An image state outside a metal in a parallel magnetic field

The image charge is 1, so v = 0.25/z. In atomic units H = −½ d²/dz² + V on the continuum z > 0, with a hard wall at 0 and V = −v + 0.000002z², for B = 0.002 and an orbit centred on the wall. Enclose E, the third level.

Bounds are rounded outwards (lower ones down, upper ones up), and coefficients so as to lower each tangent and raise the parabola. Gaps and percentages come from the printed numbers.

Since V ≥ −0.25/z, the Coulomb level with two nodes, n = 3, gives E ≥ −0.25²/(2·3²) = −1/288. V is convex in 1/z, so it lies above its tangent at z = 27, 0.00437 − 0.3288/z. Hence E ≥ 0.00437 − 0.3288²/(2·3²) ≥ −0.00164. V is concave in z², so it lies below the parabola −0.007978 + 0.000003204z² that touches at z = 47. Its frequency is ω = √0.000006408, so E ≤ −0.007978 + 5.5ω ≤ 0.005945.

Some values, each from the unrounded v:
z | V | tangent | parabola
1 | −0.250 | −0.324 | −0.00797
4 | −0.0625 | −0.0778 | −0.00793
9 | −0.0276 | −0.0322 | −0.00772
20 | −0.0117 | −0.0121 | −0.00670
30 | −0.00653 | −0.00659 | −0.00509
40 | −0.00305 | −0.00385 | −0.00285
50 | 0 | −0.00221 | 3.20e-5
90 | 0.0134 | 7.17e-4 | 0.0180
200 | 0.0788 | 0.00273 | 0.120

Temple's E ≥ ⟨H⟩ − variance/(ρ − ⟨H⟩) needs a floor ρ under all but three levels. The tangent at z = 37, with n = 4, gives 0.00821 − 0.4527²/(2·4²) ≥ 0.0018. Counting nodes in a staircase below V gives ρ = 0.00563.

Lehmann's and Ritz's bounds from z (1 + (α − 0.25)z)exp(−αz), with a geometric sequence of α chosen afresh in each row. The moments (uncertified) are Ritz's, and the variance is that of the mixture with the highest Temple bound. Gaps are relative to the last ⟨v⟩.
functions | first α | ratio | ⟨z⟩ | ⟨v⟩ | variance | lower | upper | gap/⟨v⟩ | seconds, given the α
3 | 0.11 | 1.2 | 39.6 | 0.0111 | 2.6e-6 | 0.00027 | 0.00083 | 0.050 | 0.02
4 | 0.08 | 1.2 | 38.8 | 0.0108 | 1.8e-6 | 0.00045 | 0.00071 | 0.023 | 0.02
5 | 0.09 | 1.2 | 37.4 | 0.0112 | 7.2e-7 | 0.000534 | 0.000613 | 0.0071 | 0.2
7 | 0.08 | 1.2 | 36.7 | 0.0112 | 1.1e-7 | 0.0005638 | 0.0005729 | 8.1e-4 | 0.04
10 | 0.09 | 1.2 | 36.6 | 0.0112 | 2.7e-8 | 0.0005692 | 0.0005706 | 1.3e-4 | 0.05
14 | 0.05 | 1.2 | 36.6 | 0.0112 | 5.4e-10 | 0.000570200 | 0.000570273 | 6.5e-6 | 0.07
19 | 0.03 | 1.2 | 36.6 | 0.0112 | 3.8e-11 | 0.0005702568 | 0.0005702639 | 6.3e-7 | 0.09

So 0.0005702568 ≤ E ≤ 0.0005702639. Half of the variance comes from z < 57 with three functions, and from z < 60 with 19. Relative to ⟨v⟩, the earlier lower bounds fall short of the best upper one by 36% (Coulomb) and 20% (tangent).

Varying B:
B | tangent | parabola | lower | upper
0.0007 | −0.003182 | 0.000716 | −0.002766 | −0.002765
0.0014 | −0.00247 | 0.003419 | −0.001164 | −0.001163
0.002 | −0.00164 | 0.005945 | 0.000570 | 0.000571
0.0028 | −0.00038 | 0.009478 | 0.003188 | 0.003189
0.0056 | 0.00496 | 0.02257 | 0.013795 | 0.013799